Exactly solvable pieces for the spin-1/2 Heisenberg model on a modulated hyperoctagon lattice, J = (2/3, 1/3, 1)

Spins 1/2 sit on an infinite hyperoctagon lattice with a periodic pattern of couplings. Its 3D cell has eight sites (A1 to A6, B1, B2), and A6(0,1,0) is A6 shifted by (0,1,0) cells. Each cell's twelve bonds form three symmetry classes:
class 1, J₁ = 2/3: A1–A2, A3–A5, A4–A6 (making dimers)
class 2, J₂ = 1/3: A1–A3, A2–A6(0,1,0), A4–A5(1,0,1) (making dimers)
class 3, J₃ = 1: A1–B2(0,1,0), A2–B1, A3–B1(−1,0,0), A4–B1, A5–B2, A6–B2(0,0,1) (making three-arm stars)
H = Σ J Sᵢ·Sⱼ counts each bond once, with ħ = 1. Bound the ground-state energy per site, e.

Decimal bounds are rounded outwards (lower ones down, upper ones up). Gaps and percentages come from the printed numbers.

Let cₖ be the mean of ⟨S·S⟩ over class k. The classes have 3/8, 3/8 and 3/4 bonds per site, so e = (1/4)c₁ + (1/8)c₂ + (3/4)c₃. An operator inequality on a small piece, averaged over its symmetry copies, constrains c₁, c₂ and c₃ in any state. Minimizing e under such constraints gives a lower bound. A piece's sites are numbered as listed, and a sum of spins shares its letter with its quantum number.

Single bonds allow −3/4 ≤ c₁, c₂, c₃ ≤ 1/4, so e ≥ −27/32, with the optimum c = (−3/4, −3/4, −3/4).

Stars.
(a) On the two-arm star {A1, A2, B2(0,1,0)}, K = S₂+S₃ and T = S₁+K give S₁·K = (1/2)T(T+1) − (1/2)K(K+1) − 3/8, with minimum −1 at (K, T) = (1, 1/2) (next 0 at (0, 1/2), then 1/2 at (1, 3/2)). Its bonds 1–2 (class 1) and 1–3 (class 3) give c₁ + c₃ ≥ −1, which the last optimum's −3/2 violates.
(b) On the three-arm star {B1, A2, A4, A3(1,0,0)}, K = S₂+S₃+S₄ and T = S₁+K give S₁·K = (1/2)T(T+1) − (1/2)K(K+1) − 3/8, with minimum −5/4 at (K, T) = (3/2, 1) (next −3/4 at (1/2, 0), then 1/4 at (1/2, 1)). Its three bonds of class 3 give 3c₃ ≥ −5/4, which the last optimum's −9/4 violates.
(c) The three-arm star {A1, A2, A3, B2(0,1,0)} has the levels of (b). Its bonds 1–2 (class 1), 1–3 (class 2) and 1–4 (class 3) give c₁ + c₂ + c₃ ≥ −5/4, which the last optimum's −9/4 violates.
By (a), (b) and (c), e = (1/8)(c₁ + c₃) + (1/6)(3c₃) + (1/8)(c₁ + c₂ + c₃) ≥ −1/8 − 5/24 − 5/32 = −47/96, now at c = (−7/12, −1/4, −5/12).

Trial states give upper bounds.
Put A2, A3, A4 and B2 down and A1, A5, A6 and B1 up in every cell. Then 3 of 3, 3 of 3 and 6 of 6 bonds are antiparallel, so c = (−1/4, −1/4, −1/4) and e ≤ −9/32 = −0.28125.
On each antiparallel bond of class 1 or 3, with i up and j down, now apply exp(−2iθ SˣᵢSʸⱼ), and write s = sin θ, u = cos θ. These gates commute, and a partner of spin S shortens a site's mean spin by u^(2S). Summing 2S over a site's partners gives m = 2 (A1, A2, A3, A4, A5, A6) and 3 (B1, B2). With g = uᵐ⁻¹, a gated bond's ⟨S·S⟩ is multiplied by gᵢgⱼ + s(gᵢ + gⱼ), and any other's by u^(2S) for each partner that its ends don't share:
  c₁ = −(1/4)u² − (1/2)su
  c₂ = −(1/4)u⁴
  c₃ = −(1/4)u³ − (1/4)su − (1/4)su²
At s = 0.42, c ≈ (−0.3965, −0.1696, −0.3686) and e ≤ −0.3967.
Or isolate the bonds {A1, A2} and {A3, A5} and the bonds {A4, B1} and {A6, B2(0,0,1)}, repeated in every cell. Rotation-averaged ground states make all other bonds vanish. So e ≤ (−2 × 1/2 − 2 × 3/4)/8 = −5/16 = −0.3125.

Each row keeps the pieces above it, except in the last column. Gaps run from the exact fractions above to the −0.3967 of the gated state, relative to its magnitude.
pieces added | inequalities kept for these pieces (the strongest for each left side) | e ≥ | gap | e ≥ from these and single bonds
single bonds | 6 | −0.8438 | 113% | −0.8438
stars | 5 | −0.4896 | 23% | −0.4896
Of the inequalities kept in all rows together, two aren't printed above, as no bound in the table needs them.

So −0.4896 ≤ e ≤ −0.3967. The gated state leaves slack 0.2349 in (a), 0.1442 in (b) and 0.3153 in (c). Multiplied by 1/8, 1/6 and 1/8, that is 32%, 26% and 42% of the gap of 0.0929. With e ≤ −0.3967, the inequalities above force c₁ ≤ 0.039; −0.417 ≤ c₃ ≤ −0.234.

Varying J₁ alone also uses:
  c₂ + c₃ ≥ −1, from equal weights on the two-arm star {A1, A3, B2(0,1,0)}
The bound is then a broken line:
J₁ | optimal c | e ≥
0 to 1/3 | (−1/4, −7/12, −5/12) | −37/96 − (3/32)J₁
1/3 to 2 | (−7/12, −1/4, −5/12) | −11/32 − (7/32)J₁